Two-sided bounds for a Dirac particle in an inverse cube root

In the continuum in two dimensions (ħ = c = 1, unit mass), the radial Dirac equations are G′ + κG/r = (1 + E − V)F and F′ − κF/r = (1 − E + V)G, with V = −1/r^(1/3). Bound the lowest level above −1 for κ = −1/2, κ = −3/2 and κ = 1/2. Errors are relative to the binding energy 1 − E.

Bounds are rounded outwards (lower ones down, upper ones up). Errors come from the printed numbers.

Eliminating F shows that Q = ∫[(G′ + κG/r)²/(1 + E − V) + (1 − E + V)G²] dr vanishes on an eigenfunction. Its denominator is positive for E > −1, as V ≤ 0. Completing the square with any guess y(r) for −F/G gives Q ≥ ∫(1 + y²)(L − E)G² dr, where L = V + (1 − y² + y′ − 2κy/r)/(1 + y²). So E ≥ inf L. Since Q falls as E rises, any G with Q < 0 at a trial energy under 1 puts a level below it (Talman's minimax). Averages are taken in G². From a simple start, and with coefficients from convex optimization, each step adds the term that does best and can be rounded and proved in interval arithmetic, with near ties going to the shorter formula. A few of the others, picked by rank, are compared with it, using unrounded and uncertified optima. The tables give L at a few radii, the lower bound's error, and the time to round and prove it. Errors are measured from the middle of a validated node count's interval.

Take κ = −1/2.
1. With y = 0.3, L = V + (0.91 + 0.3/r)/1.09 ≥ 0.101, tightest at r ≈ 0.75.
2. Adding r/(1 + r) removes 92% of the error. That gain would be 94% as large with e^(−r) and 53% with e^(−0.2r). With y = 0.083 + 0.362r/(1 + r), y′ + y/r = 0.083/r + 0.362(2 + r)/(1 + r)² and L ≥ 0.1977, tightest at r ≈ 0.22 and 1.6.
3. Adding r/(4 + r²) removes 52% of the error. That gain would be 97% as large with r/√(1 + r²) and 23% with e^(−2r). With y = 0.0735 + 0.45r/(1 + r) − 0.175r/(4 + r²), y′ + y/r = 0.0735/r + 0.45(2 + r)/(1 + r)² − 1.4/(4 + r²)² and L ≥ 0.2019, tightest at r ≈ 0.18, 1.1 and 4.0.
4. Adding r e^(−5r) removes 41% of the error. That gain would be 95% as large with e^(−20r) and 9.5% with 1/(5 + r). With y = 0.0667 + 0.444r/(1 + r) − 0.135r/(4 + r²) + 0.07r e^(−5r), y′ + y/r = 0.0667/r + 0.444(2 + r)/(1 + r)² − 1.08/(4 + r²)² + 0.07(2 − 5r)e^(−5r) and L ≥ 0.2035, tightest at r ≈ 0.29, 1.1 and 3.0.
A node count gives 0.205834 < E < 0.205835.
step | L(0.1) | L(0.6) | L(1.4) | L(2.6) | L(5) | error | time
1 | 1.433 | 0.108 | 0.138 | 0.213 | 0.305 | 13% | 20 ms
2 | 0.2580 | 0.2059 | 0.1980 | 0.2040 | 0.2332 | 1.0% | 0.1 s
3 | 0.2335 | 0.2064 | 0.2025 | 0.2037 | 0.2029 | 0.50% | 0.3 s
4 | 0.2401 | 0.2039 | 0.2037 | 0.2037 | 0.2073 | 0.29% | 0.4 s
G = √r e^(−0.61r) has ⟨V⟩ ≈ −0.964610 and ⟨0.61²/(1.2093 − V)⟩ ≈ 0.173834, whose sum is below −0.7907, so E ≤ 0.2093 (0.44%). G = √r e^(−0.675√(r² + 0.25)) has ⟨V⟩ ≈ −0.9665167 and ⟨(0.675r/√(0.25 + r²))²/(1.20642 − V)⟩ ≈ 0.1729349, whose sum is below −0.79358, so E ≤ 0.20642 (0.074%). The Schrödinger equation gives about 0.21087, rest mass included, which these bounds exclude even without the node count.

Take κ = −3/2.
1. With y = 0.24, L = V + (0.9424 + 0.72/r)/1.0576 ≥ 0.424, tightest at r ≈ 2.9.
2. Adding r/(5 + r) removes 93% of the error. That gain would be 97% as large with r/√(25 + r²). With y = 0.11 + 0.308r/(5 + r), y′ + 3y/r = 0.33/r + 0.308(20 + 3r)/(5 + r)² and L ≥ 0.4467, tightest at r ≈ 2.1 and 7.8.
3. Adding r/√(1 + r²) removes 89% of the error. That gain would be 96% as large with 1/(0.5 + r). With y = 0.053 + 0.2959r/(5 + r) + 0.06217r/√(1 + r²), y′ + 3y/r = 0.159/r + 0.2959(20 + 3r)/(5 + r)² + 0.06217(4 + 3r²)/(1 + r²)^(3/2) and L ≥ 0.44811, tightest at r ≈ 2.2 and 5.8.
A node count gives 0.448284 < E < 0.448285.
step | L(0.9) | L(2.1) | L(3.7) | L(5.7) | L(9) | error | time
1 | 0.612 | 0.434 | 0.429 | 0.451 | 0.486 | 4.4% | 20 ms
2 | 0.4700 | 0.4468 | 0.4476 | 0.4471 | 0.4469 | 0.29% | 0.1 s
3 | 0.44952 | 0.44812 | 0.44826 | 0.44811 | 0.44902 | 0.032% | 0.2 s
G = r^(3/2) e^(−0.5r) has ⟨V⟩ ≈ −0.668700 and ⟨0.5²/(1.4498 − V)⟩ ≈ 0.118402, whose sum is below −0.5502, so E ≤ 0.4498 (0.27%). G = r^(3/2) e^(−0.553√(r² + 2.25)) has ⟨V⟩ ≈ −0.6693779 and ⟨(0.553r/√(2.25 + r²))²/(1.44845 − V)⟩ ≈ 0.1178238, whose sum is below −0.55155, so E ≤ 0.44845 (0.030%).

Take κ = 1/2.
1. With y = −0.3, L = V + (0.91 + 0.3/r)/1.09 ≥ 0.101, tightest at r ≈ 0.75.
2. Adding 1/(0.5 + r) removes 97% of the error. That gain would be 98% as large with 1/√r. With y = 0.32 − 1.267/(0.5 + r), y′ − y/r = −0.32/r + 2.534(1 + 4r)/(r(1 + 2r)²) and L ≥ 0.419, tightest at r ≈ 0.86 and 3.6.
3. Adding r/(0.25 + r²) removes 54% of the error. That gain would be 96% as large with r/√(4 + r²). With y = 0.357 − 2.1/(0.5 + r) + 0.597r/(0.25 + r²), y′ − y/r = −0.357/r + 4.2(1 + 4r)/(r(1 + 2r)²) − 19.104r²/(1 + 4r²)² and L ≥ 0.4252, tightest at r ≈ 1.4 and 4.9.
A node count gives 0.430488 < E < 0.430489.
step | L(0.5) | L(1.7) | L(3.2) | L(5.2) | L(8) | error | time
1 | 0.125 | 0.159 | 0.242 | 0.311 | 0.369 | 58% | 20 ms
2 | 0.461 | 0.426 | 0.420 | 0.424 | 0.439 | 2.0% | 0.1 s
3 | 0.5032 | 0.4271 | 0.4278 | 0.4253 | 0.4312 | 0.93% | 0.2 s
G = r^(3/2) e^(−0.56r) has ⟨V⟩ ≈ −0.6944444 and ⟨(2/r − 0.56)²/(1.4309 − V)⟩ ≈ 0.1253379, whose sum is below −0.5691, so E ≤ 0.4309 (0.072%).

Without the node counts, the best bounds above put E(−3/2) − E(−1/2) between 0.2416 and 0.2450, and E(1/2) − E(−3/2) between −0.0233 and −0.0172, which fixes the sign of this spin–orbit splitting.